Ground-state bootstrap of a Kerr oscillator with two-photon driving

A bosonic mode a has, with no cut-off on the number of quanta,
  H = a†²a² − 2a†a − 0.5(a†² + a²) + 0.1(a†³a + a†a³).
Bound its lowest eigenvalue E₀ on both sides.

Bounds, including derived ones, are rounded outwards (lower ones down, upper ones up). Widths and growth factors come from the printed numbers.

Means are taken in a ground state, averaged over a → −a and complex conjugation, so they are real. The equation of motion is
  [a, H] = 0.3a†²a + 2a†a² + 0.1a³ − a† − 2a
For y(m, n) = ⟨a†ᵐaⁿ⟩, stationarity is the recursion
  0.1(m − 3n) y(m + 2, n) + 2(m − n) y(m + 1, n + 1) + 0.1(3m − n) y(m, n + 2) − 0.1n(3n − 13) y(m + 1, n − 1) + (m − n)(m + n − 3) y(m, n) + 0.1m(3m − 13) y(m − 1, n + 1) − 0.1n(n − 7)(n − 1) y(m, n − 2) + 0.1m(m − 7)(m − 1) y(m − 2, n) = 0
Some of its first cases, as ⟨[O, H]⟩ = 0, are
  O = a²: 0.2⟨a⁴⟩ + 4⟨a†a³⟩ + 0.6⟨a†²a²⟩ − 2⟨a²⟩ − 1.4⟨a†a⟩ − 1 = 0
  O = a†a³: 4⟨a†²a⁴⟩ + 0.8⟨a†³a³⟩ + ⟨a⁴⟩ + 2⟨a†a³⟩ − 1.2⟨a†²a²⟩ − 2.4⟨a†a⟩ = 0
  O = a⁴: 0.4⟨a⁶⟩ + 8⟨a†a⁵⟩ + 1.2⟨a†²a⁴⟩ + 4⟨a⁴⟩ − 0.4⟨a†a³⟩ − 3.6⟨a²⟩ = 0
  O = a†a⁵: 0.2⟨a†a⁷⟩ + 8⟨a†²a⁶⟩ + 1.4⟨a†³a⁵⟩ + ⟨a⁶⟩ + 12⟨a†a⁵⟩ + ⟨a†²a⁴⟩ − 4⟨a†a³⟩ = 0
No operator lowers the ground energy, so ⟨O†[H, O]⟩ ≥ 0:
  O = a: −0.4⟨a†a³⟩ − 2⟨a†²a²⟩ + ⟨a²⟩ + 2⟨a†a⟩ ≥ 0
  O = a†: 0.4⟨a†a³⟩ + 2⟨a†²a²⟩ − 0.4⟨a²⟩ + 2⟨a†a⟩ − 2 ≥ 0
  O = a†a: −0.4⟨a†a³⟩ + 2⟨a²⟩ ≥ 0
  O = a²: −0.8⟨a†²a⁴⟩ − 4⟨a†³a³⟩ + 1.4⟨a†a³⟩ + 2⟨a†²a²⟩ + ⟨a²⟩ ≥ 0
  O = a†²: 0.8⟨a†²a⁴⟩ + 4⟨a†³a³⟩ + 2.6⟨a†a³⟩ + 22⟨a†²a²⟩ − 0.2⟨a²⟩ + 16⟨a†a⟩ − 4 ≥ 0

For a short certificate, H equals −2.7 + v†Gv, where the positive pivots of G's Gaussian elimination show that it is a sum of squares:
  v = (a², a†a, a†², 1), G = [0.144, 0.195, 0, −0.45; 0.195, 0.84, −0.095, −1.452; 0, −0.095, 0.016, 0.14; −0.45, −1.452, 0.14, 2.668], pivots ≈ 0.14, 0.58, 3.3×10⁻⁴, 0.026
So E₀ ≥ −2.7.

By themselves, squares O†O with O above degree 2 add nothing, since their leading terms can't cancel. They count in the rows that impose both ⟨O†O⟩ ≥ 0 and ⟨O†[H, O]⟩ ≥ 0. The table has the least and greatest ⟨H⟩ that the constraints allow, for all O up to a degree, from exactly checked semidefinite duals. The width between them is relative to 0.534, the best upper bound's gain over the best coherent state, whose energy is about −1.875.

constraints | free moments | lower | upper | width | seconds
squares only | 5 | −2.666 | none | — | 0.02
both, degree 2 | 6 | −2.666 | −0.628 | 3.8 | 0.04
both, degree 3 | 8 | −2.578 | −2.217 | 0.68 | 0.05
both, degree 4 | 10 | −2.409394390 | −2.391 | 0.034 | 0.07
both, degree 5 | 12 | −2.409394390 | −2.409394389 | 1.9×10⁻⁹ | 0.1

A trial state with 70 oscillator states gives E₀ ≤ −2.409394389. With constraints left out at degree 4, and a looser tolerance that alone can cost up to 6×10⁻⁹, each bound's distance from the opposite end of the best interval, [−2.409394390, −2.409394389], grows by the factor in brackets:

restriction | lower | upper
O above degree 2 only annihilates | −2.612 (×2.0×10⁸) | −0.656 (×95)
O above degree 2 has at most one creation operator | −2.454 (×4.5×10⁷) | −2.217 (×10)
⟨O†[H, O]⟩ ≥ 0 only to degree 3, stationarity kept | −2.409394392 (×3.0) | −2.391 (×1.0)
⟨O†O⟩ only to degree 3 | −2.561 (×1.5×10⁸) | −2.304 (×5.7)

With ⟨H⟩ at most the trial state's energy, the constraints bound other means, beside uncertified values.

mean of | certified at degree 4 | an optimum with squares only
a†a | [1.30013, 1.30014] | 1.62
a†²a² | [0.90656, 0.90657] | 1.26
a†² + a² | [1.83711, 1.83712] | 1.81

The best coherent state, rounded to a = 1.1, gives E₀ ≤ −1.873. On the Fock states |1⟩, |3⟩, |5⟩,
  H = [−2, −0.4√6, 0; −0.4√6, 0, −0.4√5; 0, −0.4√5, 10],
and the vector (1, 0.42, 0.03) gives E₀ ≤ −2.40938. The ratio ⟨a†²a²⟩/⟨a†a⟩² is in [0.5363, 0.5364], so the number distribution is narrower than Poisson's.